How much charge puts NaHe¹²⁺'s 4fφ level at −4.5?

An electron in ℝ³ has H = −½Δ − λ(11/r_A + 2/r_B) in atomic units, with A and B fixed 1 apart. 4fφ is the lowest level with axial angular momentum 3. We enclose the coupling λ at which its energy is −4.5.

Bounds are rounded outwards (lower ones down, upper ones up), and the denominator ⟨P·WP⟩ is rounded down. Gaps come from the printed bounds.

Put ξ = r_A+r_B, η = r_B−r_A and ψ = (x+iy)³e^(−1.5ξ)P(ξ,η), with AB along z. Times 2r_Ar_B, the equation becomes LP = λWP, with W = 13ξ + 9η ≥ 4 and
LP = −(ξ²−1)(P_ξξ − 3P_ξ) − 8ξ(P_ξ − 1.5P) − (1−η²)(P_ηη − 2.25P) + 8ηP_η.
L is symmetric for the weight [(ξ²−1)(1−η²)]³e^(−3ξ), under which ξ and η are independent, with ⟨ξ⟩ = 392/141, ⟨ξ²⟩ = 3559/423, ⟨η²⟩ = 1/9, ⟨η⁴⟩ = 1/33, ⟨η⁶⟩ = 5/429 and ⟨η⁸⟩ = 7/1287.

λ is the lowest eigenvalue of this problem, and Temple's bound needs a floor ρ under the second. The values of 1/λ are the eigenvalues of the attraction relative to −½Δ + 4.5. For one charge Z they are (1/3)Z times 1/4 (once), 1/5, 1/6, …, from hydrogen's levels at m = 3. By Weyl's inequality, the sum's second is at most A's second plus B's first. So 1/λ₂ ≤ (11/3)(1/5) + (2/3)(1/4), and ρ = 10/9 will do. Adding the two top ones already gives λ ≥ 12/13.

L acts as
L(1) = 2.25 + 12ξ − 2.25η²,
L(η) = 10.25η + 12ξη − 2.25η³,
L(η²) = −2 + 20.25η² + 12ξη² − 2.25η⁴,
so P = 2 + 2η + η² has LP = 2.5 + 24ξ + 20.5η + 24ξη + 15.75η² + 12ξη² − 4.5η³ − 2.25η⁴ and WP = 26ξ + 18η + 26ξη + 18η² + 13ξη² + 9η³.
Then ⟨P·LP⟩/⟨P·WP⟩ ≈ 177.488/186.879, the mean, is between 0.9497 and 0.9498, so λ ≤ 0.9498. The residual f = LP − 0.95WP is
2.5 − 0.7ξ + 3.4η − 0.7ξη − 1.35η² − 0.35ξη² − 13.05η³ − 2.25η⁴.
Averaged over η, f² is about 5.893 − 3.317ξ + 0.6026ξ², and its exact coefficients give ⟨f²⟩ ≤ 1.75. The variance is at most ⟨f²/W⟩/⟨P·WP⟩, and W ≥ 4 puts that under 1.75/(4×186.879) ≤ 0.00235. Temple's bound, mean − variance/(ρ − mean), is λ ≥ 0.9497 − 0.00235/(10/9 − 0.9498) ≥ 0.935.

Goerisch's device recovers what W ≥ 4 wastes: for any polynomial w, ⟨f²/W⟩ ≤ 2⟨fw⟩ − ⟨Ww²⟩ + ⟨(f−Ww)²⟩/4. From 0.438 at w = 0, the best w of degrees (0,1) in ξ and η gives 0.308 (λ ≥ 0.9394), (1,2) gives 0.175 (λ ≥ 0.9438), (1,4) gives 0.0644 (λ ≥ 0.9475), (2,6) gives 0.0522 (λ ≥ 0.9479) and (4,8) gives 0.0495 (λ ≥ 0.9480).

At w = 0, dropping any term but the 2 from 2 + 2η + η² leaves [0.398, 0.980] without 2η and [0.869, 0.953] without η².

Lehmann's method maximizes Temple's bound over all P of given degrees in ξ and η, still with ρ = 10/9. The small w has the same degrees as P, and the large w, which the gap refers to, one more in ξ and two more in η. Each row raises whichever degree turns out to help more.
degrees | λ ≥ (small w) | λ ≥ (large w) | λ ≤ | gap/λ | time
(0,0) | 0.515 | 0.912 | 0.979 | 7.1% | 1 ms
(0,1) | 0.9090 | 0.9432 | 0.9522 | 0.95% | 2 ms
(0,2) | 0.9421 | 0.9478 | 0.9494 | 0.17% | 3 ms
(0,3) | 0.94598 | 0.94844 | 0.94915 | 0.075% | 4 ms
(1,3) | 0.94853 | 0.94884 | 0.94896 | 0.013% | 10 ms
(2,3) | 0.948737 | 0.948897 | 0.948944 | 0.0050% | 30 ms
(2,4) | 0.948897 | 0.948927 | 0.948939 | 0.0013% | 40 ms
(3,4) | 0.9489260 | 0.9489351 | 0.9489382 | 0.00033% | 70 ms
(4,4) | 0.9489308 | 0.9489366 | 0.9489381 | 0.00016% | 0.1 s

By scaling, charges 11 and 2 at the distance λ have the energy (−4.5)/λ². By the virial theorem, distance times energy falls as they part, so NaHe¹²⁺ at 1 has 4fφ below (−4.5)/0.948939 ≤ −4.742.